Rydberg blockade on a 12-site fragment of the simple cubic lattice, at detuning Δ = 6

Among 12 atoms, the blockaded pairs are 1–2, 1–7, 2–8, 3–4, 3–5, 4–6, 5–6, 5–7, 5–11, 6–8, 6–12, 7–8, 7–9, 8–10, 9–10, 11–12. No such pair may be doubly excited. In units of half the Rabi frequency, H = −Σ σˣᵢ − Δk on the allowed configurations, where k counts excited atoms and Δ = 6. Bound the lowest energy E₀.

Bounds, including those on Hψ/ψ, ⟨k⟩ and the cliques' levels, are rounded outwards (lower ones down, upper ones up). Widths come from the printed bounds.

Keeping the blockade only inside the cliques {1,2}, {3,4}, {5,11}, {6,12}, {7,8}, {9,10} enlarges the space, which can only lower the energy. Each clique is then a superatom whose drive grows as √size, with lowest level −(6 + √(36 + 4×2))/2 > −6.317, so E₀ ≥ −6×6.317 = −37.902.

Off-diagonal elements are ≤ 0, so E₀ ≥ min Hψ/ψ for any ψ > 0 (Barta). The N(k) configurations with k excitations leave at most F(k) atoms free to be excited. Take ψ = 3.1ᵏ. Then Hψ/ψ (last column) is lowest for an excited set that leaves the most free:
k | N | such a set | its free atoms | F | −k/3.1 − 6k − 3.1F ≥
0 | 1 | {} | {1…12} | 12 | −37.2
1 | 12 | {1} | {3,4,5,6,8…12} | 9 | −34.23
2 | 50 | {1,9} | {3,4,5,6,8,11,12} | 7 | −34.35
3 | 92 | {1,8,9} | {3,4,5,11,12} | 5 | −34.47
4 | 76 | {1,4,5,12} | {8,9,10} | 3 | −34.6
5 | 24 | {1,4,5,8,9} | {12} | 1 | −34.72
6 | 2 | {1,4,5,8,9,12} | {} | 0 | −37.94
So this ψ gives E₀ ≥ −37.94. From above, ψ = 11.5ᵏ weights the rows by N×132.25ᵏ, mostly k = 5 (8.3%) and k = 6 (91.5%). The unrounded weights give ⟨k⟩ ≥ 5.912, so E₀ ≤ −(6 + 2/11.5)⟨k⟩ ≤ −36.50.

Now let ψ be any function of k. Barta gives E₀ ≥ −37.04 if every ratio r(k) = ψ(k+1)/ψ(k) has F(k)r(k) ≤ 37.04 − 6k − k/r(k−1). Rounding each down:
  r(0) = 37.04/12 → 3.086
  r(1) = (37.04 − 6 − 1/3.086)/9 → 3.412
  r(2) = (37.04 − 12 − 2/3.412)/7 → 3.493
  r(3) = (37.04 − 18 − 3/3.493)/5 → 3.636
  r(4) = (37.04 − 24 − 4/3.636)/3 → 3.979
  r(5) = (37.04 − 30 − 5/3.979)/1 → 5.783
and finally 37.04 − 36 − 6/5.783 ≈ 0.0025 ≥ 0. This is a tridiagonal eigenproblem with squared off-diagonals (k+1)F(k) = 12, 18, 21, 20, 15, 6. Rayleigh's upper bound replaces F(k) by its mean (k+1)N(k+1)/N(k), giving 12, 2²×50/12 ≈ 16.7, 3²×92/50 ≈ 16.6, 4²×76/92 ≈ 13.2, 5²×24/76 ≈ 7.89, 6²×2/24 ≈ 3.00.

Barta's and Rayleigh's bounds, each optimized separately, with parameters counted after symmetry and widths relative to the 0.974 that driving provably gains below −36:
  ψ(k), from the two tridiagonal eigenvalues (6 parameters): [−37.0379, −36.5134], 54%
  a factor per excited atom (2 parameters): [−37.8998, −36.7366], 119%
  × a function of k (7 parameters): [−37.0379, −36.7370], 31%
  × a factor per free atom (9 parameters): [−36.9778, −36.9672], 1.1%
  × second-neighbour pair factors (12 parameters): [−36.9778, −36.9700], 0.80%
  eigenvector (all 257 configurations): [−36.9741, −36.9740]

Eigenvectors also give E₀ ≥ −35.5143 at Δ = 5.75 and −38.437 at 6.25. By concavity in Δ, the ground state's ⟨k⟩ lies between 4(36.974 − 35.5143) = 5.8388 and 4(38.437 − 36.974) = 5.852. So a measurement finds one of the 2 maximum independent sets with probability ≥ ⟨k⟩ − 5 ≥ 0.8388 (numerically 0.86).